Weighted clusters for the spin-1/2 Heisenberg model on a partly triangle-decorated lonsdaleite lattice, J = (−0.8, −1, 0.3)

Spins 1/2 sit on the infinite lonsdaleite lattice with an extra site joined to both ends of each bond of one kind. Its 3D cell has ten sites (A1 to A4, B1 to B6), and A2(−1,0,0) is A2 shifted by (−1,0,0) cells. Each cell's 20 bonds form three symmetry classes:
class 1, J₁ = −0.8: A1–A2, A1–A2(−1,0,0), A1–A2(0,1,0), A3–A4, A3–A4(1,0,0), A3–A4(0,−1,0) (original bonds, making sheets)
class 2, J₂ = −1: A1–B1, A1–B2(−1,0,0), A1–B5, A2–B1(0,−1,0), A2–B2, A2–B5, A3–B3, A3–B4, A3–B6, A4–B3(−1,0,0), A4–B4, A4–B6(0,1,0) (making sheets)
class 3, J₃ = 0.3: A1–A4(0,0,1), A2–A3 (original bonds, making dimers)
H = Σ J Sᵢ·Sⱼ counts each bond once, with ħ = 1. Bound the ground-state energy per site, e.

Bounds are rounded outwards (lower ones down, upper ones up), and a tiny safety margin can shift even round values. Gaps and percentages come from the printed numbers.

Let c₁, c₂, c₃ be the means of ⟨S·S⟩ over each class. Then e = −0.48 c₁ − 1.2 c₂ + 0.06 c₃. Adding angular momenta shows −c₁ ≥ −1/4 on a bond, −c₂ ≥ −1/4 on a bond and c₃ ≥ −3/4 on a bond. Multiplying by 0.48, 1.2 and 0.06 and summing gives e ≥ −0.4650.

Any state bounds e from above. These repeat a unit along the given cell vectors, perhaps with commuting or disjoint gates on top, so that interval arithmetic can evaluate them on the infinite lattice.
optimized unit | repeated by | e ≤
ten unentangled spins | (1,0,0) (0,1,0) (0,0,1) | −0.435 + 10⁻⁶
ten spins with 20 commuting gates exp(−iθSᶻSᶻ), one a bond, in local axes | (1,0,0) (0,1,0) (0,0,1) | −0.4358
one 10-site cluster | (1,0,0) (0,1,0) (0,0,1) | −0.4354
one 10-site cluster joined by two 4-site gates | (1,0,0) (0,1,0) (0,0,1) | −0.4354

For Anderson's cluster bound, spread one cell's total couplings, −4.8 for c₁, −12 for c₂ and 0.6 for c₃, over the matching terms in a cluster, to make an operator W. Averaged over its symmetry copies, ⟨W⟩ = 10e in the ground state, so e ≥ λ/10 for its lowest eigenvalue λ. The weights can be tuned, and other terms added with weights that cancel over equivalent places, since neither changes that average. These are six of 50 clusters tried with tuned weights, each the best trade-off of bound and simplicity in its size range, except III, picked as a weaker contrast:
I, B1 with its two neighbours and three further sites: B1, A1, A2(0,1,0), A3(0,1,0), B2(0,1,0), B5(0,1,0)
II, A1 with its seven neighbours: A1, A4(0,0,1), B1, B5, B2(−1,0,0), A2, A2(−1,0,0), A2(0,1,0)
III, A1 with four of its seven neighbours and three further sites: A1, A4(0,0,1), A2, A2(−1,0,0), A2(0,1,0), B4(0,0,1), B3(−1,0,1), B6(0,1,1)
IV, A1 with its seven neighbours and three further sites: A1, A4(0,0,1), B1, B5, B2(−1,0,0), A2, A2(−1,0,0), A2(0,1,0), A3, A3(−1,0,0), A3(0,1,0)
V, B1 with its two neighbours and ten further sites: B1, A1, A2(0,1,0), A3(0,1,0), A4(0,0,1), B5, B2(−1,0,0), B2(0,1,0), B5(0,1,0), A2, A1(0,1,0), A2(−1,0,0), A1(1,1,0)
VI, B1 with its two neighbours and twelve further sites: B1, A1, A2(0,1,0), A3(0,1,0), A4(0,0,1), B6(0,1,0), B6(0,1,1), B5, B2(−1,0,0), B2(0,1,0), B5(0,1,0), A2, A1(0,1,0), A2(−1,0,0), A1(1,1,0)

The table has certified lower bounds on e, with the number of free weights in brackets. The gap is from a row's best bound to the best trial state's energy, relative to that energy's magnitude, 0.4358.
cluster | sites | bonds by class | equal weights | tuned weights | added pair terms | added four-site terms | gap | seconds
I | 6 | 1+4+1 | −0.4421 | −0.4418 (2) | −0.4417 (4) | −0.4417 (9) | 1.4% | 0.1
II | 8 | 3+6+1 | −0.4407 | −0.4404 (1) | none free | none free | 1.1% | 0.2
III | 8 | 3+3+1 | −0.4433 | none free | none free | none free | 1.7% | <0.1
IV | 11 | 3+6+4 | −0.4406 | −0.4401 (2) | −0.4401 (5) | −0.4401 (13) | 0.99% | 0.3
V | 13 | 5+10+2 | −0.4396 | −0.4390 (3) | −0.4388 (9) | not run | 0.69% | 0.9
VI | 15 | 5+12+2 | −0.4394 | −0.4388 (4) | −0.4387 (12) | not run | 0.67% | 13
On VI, tuned weights close 17% of the gap from −0.4394 and added pair terms 2.8%. The 6 sites of I beat the 8 of III by 0.0016.

Number the sites of II from 1 to 8. Each row's terms share its weight evenly.
for | terms | equal weight | mean in a ground state of that W | tuned weight
c₁ | 1–6, 1–7, 1–8 | −4.8 | 0.249 | −4.8
c₂ | 1–3, 1–4, 1–5 | −6 | 0.249 | −11.9
c₂ | 3–8, 4–6, 5–7 | −6 | 0.250 | −0.1
c₃ | 1–2 | 0.6 | −0.367 | 0.6
For total Sᶻ = 1, 2, 3, 4, W's lowest levels are −4.4033, −4.4033, −4.4033, −4.0500, and no other sector goes below the least of them. With these rounded weights, interval Cholesky factorization proves W ≥ −4.4033, so e ≥ −0.4404.

The best lower bound is the table's entry for VI with added pair terms, whose certificate isn't printed. So −0.4387 ≤ e ≤ −0.4358. Quantum Monte Carlo on 1440 sites at temperature 1/40 gives an uncertified −0.4361 ± 0.0001, 90% of the way from the lower bound to the upper.
uncertified mean | optimum of cluster VI | best trial state | difference × coefficient in e
c₁ | 0.2489 | 0.2492 | −0.0001
c₂ | 0.2497 | 0.2496 | 0.0001
c₃ | −0.3259 | −0.2778 | 0.0029
The last column adds up to 0.0029, which is cluster VI's gap.

Retuning cluster V, without added terms, at other values of J₃ gives these bounds, beside its uncertified means:
J₃ | e ≥ | c₁ | c₂ | c₃
−0.3 | −0.4351 | 0.25 | 0.25 | 0.25
−0.1 | −0.4251 | 0.25 | 0.25 | 0.25
0.1 | −0.4261 | 0.25 | 0.25 | −0.31
0.5 | −0.4529 | 0.25 | 0.25 | −0.36
0.7 | −0.4675 | 0.24 | 0.25 | −0.38
1.1 | −0.4991 | 0.24 | 0.25 | −0.41
Used as a trial state at another J₃, the original ground state has energy e + (0.2 c₃)(J₃ − 0.3), which can't be below that row's bound. Since e ≤ −0.4358, J₃ = 1.1 gives c₃ ≥ (−0.4991 + 0.4358)/0.16 ≥ −0.396 and J₃ = 0.1 gives c₃ ≤ (−0.4261 + 0.4358)/(−0.04) ≤ −0.242.